From D towards DQG, one inequality at a time: triplet m-benzyne (C₆H₄), (8e, 8o)

The model geometry, chosen for the triplet, is planar C2v, with these bond lengths in Å: C1–C2, C2–C3 1.38; C1–C6, C3–C4 1.38; C4–C5, C5–C6 1.40; C2–H1 1.09; C4–H2, C6–H4 1.09; C5–H3 1.09. Angles: C3–C4–C5 117°, C6–C5–C4 121°, H2–C4–C5 121°. H is the Coulomb Hamiltonian of 8 electrons in the 8 natural orbitals of a ³B₂ CASSCF/cc-pVDZ solution, with 16 inner orbitals (10 a₁, 6 b₂) kept full. This finite model is defined by its integrals in double precision, and its lower bounds say nothing about the continuum.

Orbitals (C2v labels; main atomic weights):
1 (b₁): π(C–C); C4/C6 2p 35%, C1/C3 2p 31%, C5 2p 19%
2 (b₁): π(C–C); C2 2p 36%, C5 2p 30%, C1/C3 2p 18%
3 (a₂): π(C3–C4, C1–C6); C4/C6 2p 51%, C1/C3 2p 48%
4 (a₁): nonbonding; C1/C3 2p 71%, C1/C3 2s 22%
5 (b₂): nonbonding; C1/C3 2p 84%, C1/C3 2s 11%
6 (a₂): π*(C3–C4, C1–C6); C1/C3 2p 52%, C4/C6 2p 47%
7 (b₁): π*(C–C); C2 2p 34%, C5 2p 32%, C1/C3 2p 19%
8 (b₁): π*(C–C); C4/C6 2p 36%, C1/C3 2p 32%, C5 2p 18%

The determinant Φ with occupations |22211000⟩ and unpaired spins up lies at −229.4118 hartree. E is H's lowest triplet eigenvalue, in millihartree (mEh) from there, and −E will be called the correlation energy. Starting from the D lower bound, how much does each short violated inequality of type Q or G buy?

Energy bounds are rounded outwards (lower ones down, upper ones up). The gaps and percentages that follow come from the printed numbers.

⟨H⟩ is linear in the one- and two-electron density matrices (the moments), so its minimum under conditions that every state obeys is a lower bound, here certified in interval arithmetic. The minimizing moments are called the optimum. With annihilators a, occupations n = a†a and their total N, ⟨B†B⟩ ≥ 0 for any linear combination B of monomials aa (D), a†a† (Q) or a†a (G). With S_z = S = 1, the sum rules are ⟨X(N↑ − 5)⟩ = ⟨X(N↓ − 3)⟩ = ⟨XS₊⟩ = 0 for X = 1 or a†a.

Full CI (604 ³B₂ functions) gives a state Ψ with the leading weights |22211000⟩ 0.862, |21111110⟩ 0.031, |22011200⟩ 0.021, |20211020⟩ 0.021, |22111100⟩ 0.013, |12111101⟩ 0.013 and occupations 1.958, 1.896, 1.885, 1.001, 0.999, 0.115, 0.106, 0.040. Ψ proves E ≤ −79.24 and is numerically exact, so a lower bound's gap to that is its own slack. D gives E ≥ −2579.2, a gap of 3155% of the correlation energy, and DQG gives E ≥ −93.35 (18%, in 0.7 s). Each step below finds a few monomials that expose a violation in the last optimum, imposes the condition on all their combinations (a small block of its matrix), and minimizes again. Progress is given as a share of the way from D to DQG. Moments are uncertified, and those of the D optimum include the occupations 3.209, 0.237, 3.690, 0.001, 0.001, 0.300, 0.486, 0.077.

Step 1. The optimum violates G on orbitals 1 [π(C–C)] and 3 [π(C3–C4, C1–C6)]. For B = a†₃↑a₁↑, B†B = n₁↑(1−n₃↑) = n₁↑ − n₁↑n₃↑ has the mean 0.050 in Ψ, but −5.489 in that optimum. Then E ≥ −2500.7, up by 78.5, and 3.2% of the way.

Step 2. The optimum violates G on orbitals 1 [π(C–C)] and 4 [nonbonding]. For B = a†₁↑a₄↑, B†B = (1−n₁↑)n₄↑ = n₄↑ − n₁↑n₄↑ has the mean 0.020 in Ψ, but −2.854 in that optimum. Then E ≥ −2492.2, up by 8.5, and 3.5% of the way.

Step 3. The optimum violates G on orbitals 1 [π(C–C)], 3 [π(C3–C4, C1–C6)] and 4, 5 [nonbonding]. Take B₁ = a†₃↑a₅↑ and B₂ = a†₁↑a₄↑.
rounded mean of | Ψ | after step 2
B₁†B₁ = (1−n₃↑)n₅↑ = n₅↑ − n₃↑n₅↑ | 0.051 | 0.196
B₂†B₂ = (1−n₁↑)n₄↑ = n₄↑ − n₁↑n₄↑ | 0.020 | 0.000
B₁†B₂ = a†₅↑a₃↑a†₁↑a₄↑ = −a†₁↑a†₅↑a₄↑a₃↑ | 0.000 | −2.813
In the last column B₂ has a mean square of about zero, which by Cauchy–Schwarz leaves no room for such a cross term. For B = B₁ + B₂, ⟨B†B⟩ = 0.196 + 0.000 − 2×2.813 = −5.430, against 0.071 in Ψ. Then E ≥ −2383.5, up by 108.7, and 7.9% of the way.

Step 4. The optimum violates G on orbitals 4, 5 [nonbonding]. For B = a†₄↑a₅↑, B†B = (1−n₄↑)n₅↑ = n₅↑ − n₄↑n₅↑ has the mean 0.008 in Ψ, but −3.203 in that optimum. Then E ≥ −2326.9, up by 56.6, and 10% of the way.

Step 5. The optimum violates G on orbitals 1, 2 [π(C–C)]. For B = a†₁↑a₂↑, B†B = (1−n₁↑)n₂↑ = n₂↑ − n₁↑n₂↑ has the mean 0.019 in Ψ, but −3.480 in that optimum. Then E ≥ −2261.0, up by 65.9, and 13% of the way.

Step 6. The optimum violates G on orbitals 1 [π(C–C)], 3 [π(C3–C4, C1–C6)] and 4, 5 [nonbonding]. Take B₁ = a†₁↓a₄↑ and B₂ = a†₃↓a₅↑.
rounded mean of | Ψ | after step 5
B₁†B₁ = (1−n₁↓)n₄↑ = n₄↑ − n₁↓n₄↑ | 0.021 | −0.029
B₂†B₂ = (1−n₃↓)n₅↑ = n₅↑ − n₃↓n₅↑ | 0.058 | −0.139
B₁†B₂ = a†₄↑a₁↓a†₃↓a₅↑ = −a†₃↓a†₄↑a₅↑a₁↓ | 0.002 | −1.641
The last column's −0.139 for B₂ is already impossible, and the cross term makes it worse. For B = B₁ + B₂, ⟨B†B⟩ = −0.029 − 0.139 − 2×1.641 = −3.450, against 0.083 in Ψ. Then E ≥ −2223.2, up by 37.8, and 14% of the way.

Step 7. The optimum violates G on orbitals 1 [π(C–C)] and 3 [π(C3–C4, C1–C6)]. Take B₁ = a†₃↑a₁↑ and B₂ = a†₁↓a₃↓.
rounded mean of | Ψ | after step 6
B₁†B₁ = n₁↑(1−n₃↑) = n₁↑ − n₁↑n₃↑ | 0.050 | 0.000
B₂†B₂ = (1−n₁↓)n₃↓ = n₃↓ − n₁↓n₃↓ | 0.020 | −0.742
B₁†B₂ = a†₁↑a₃↑a†₁↓a₃↓ = a†₁↑a†₁↓a₃↓a₃↑ | 0.009 | −2.189
The last column's −0.742 for B₂ is already impossible, and the cross term makes it worse. For B = B₁ + B₂, ⟨B†B⟩ = 0.000 − 0.742 − 2×2.189 = −5.120, against 0.088 in Ψ. Then E ≥ −2161.5, up by 61.7, and 17% of the way.

Step 8. The optimum violates G on orbitals 4, 5 [nonbonding]. Take B₁ = a†₄↑a₄↓ and B₂ = a†₅↑a₅↓.
rounded mean of | Ψ | after step 7
B₁†B₁ = (1−n₄↑)n₄↓ = n₄↓ − n₄↑n₄↓ | 0.0060 | 0.1951
B₂†B₂ = (1−n₅↑)n₅↓ = n₅↓ − n₅↑n₅↓ | 0.0052 | 0.0775
B₁†B₂ = a†₄↓a₄↑a†₅↑a₅↓ = a†₄↓a†₅↑a₅↓a₄↑ | 0.0055 | 1.1071
In the last column the cross term's size exceeds the Cauchy–Schwarz limit √(0.1951×0.0775) = 0.1230. For B = B₁ − B₂, ⟨B†B⟩ = 0.1951 + 0.0775 − 2×1.1071 = −1.9416, against 0.0002 in Ψ. Then E ≥ −2146.9, up by 14.6, and 17% of the way.

Step 9. The optimum violates G on orbitals 1 [π(C–C)] and 4 [nonbonding]. For B = a†₁↑a₄↓, B†B = (1−n₁↑)n₄↓ = n₄↓ − n₁↑n₄↓ has the rounded mean 0.000 in Ψ, but −1.620 in that optimum. Then E ≥ −2143.1, up by 3.8, and 18% of the way.

Step 10. The optimum violates G on orbitals 1 [π(C–C)], 3 [π(C3–C4, C1–C6)] and 4, 5 [nonbonding]. Take B₁ = a†₃↑a₅↓ and B₂ = a†₁↑a₄↓.
rounded mean of | Ψ | after step 9
B₁†B₁ = (1−n₃↑)n₅↓ = n₅↓ − n₃↑n₅↓ | 0.000 | 0.173
B₂†B₂ = (1−n₁↑)n₄↓ = n₄↓ − n₁↑n₄↓ | 0.000 | 0.000
B₁†B₂ = a†₅↓a₃↑a†₁↑a₄↓ = −a†₁↑a†₅↓a₄↓a₃↑ | 0.000 | −1.805
In the last column B₂ has a mean square of about zero, which by Cauchy–Schwarz leaves no room for such a cross term. For B = B₁ + B₂, ⟨B†B⟩ = 0.173 + 0.000 − 2×1.805 = −3.437, against 0.000 in Ψ. Then E ≥ −2056.1, up by 87.0, and 21% of the way.

Some later steps, taken in the same way:
step | type | the block's lowest eigenvalue | E ≥ | of the way | gap over −E
15 | G | −0.72 | −1978.1 | 24% | 2396%
20 | G | −0.75 | −1911.4 | 27% | 2312%
30 | Q | −0.38 | −1832.9 | 30% | 2213%
40 | G | −0.54 | −1740.2 | 34% | 2096%

At step 10, withdrawing the block of step 1, 2, 3, 4, 5, 6, 7, 8, 9 or 10 would cost under 0.1, under 0.1, 138.8, 29.5, 95.1, 104.0, 164.1, 88.4, under 0.1 or 87.0 mEh. After step 40, the whole matrices still have an eigenvalue of −0.83 in Q and −3.9 in G.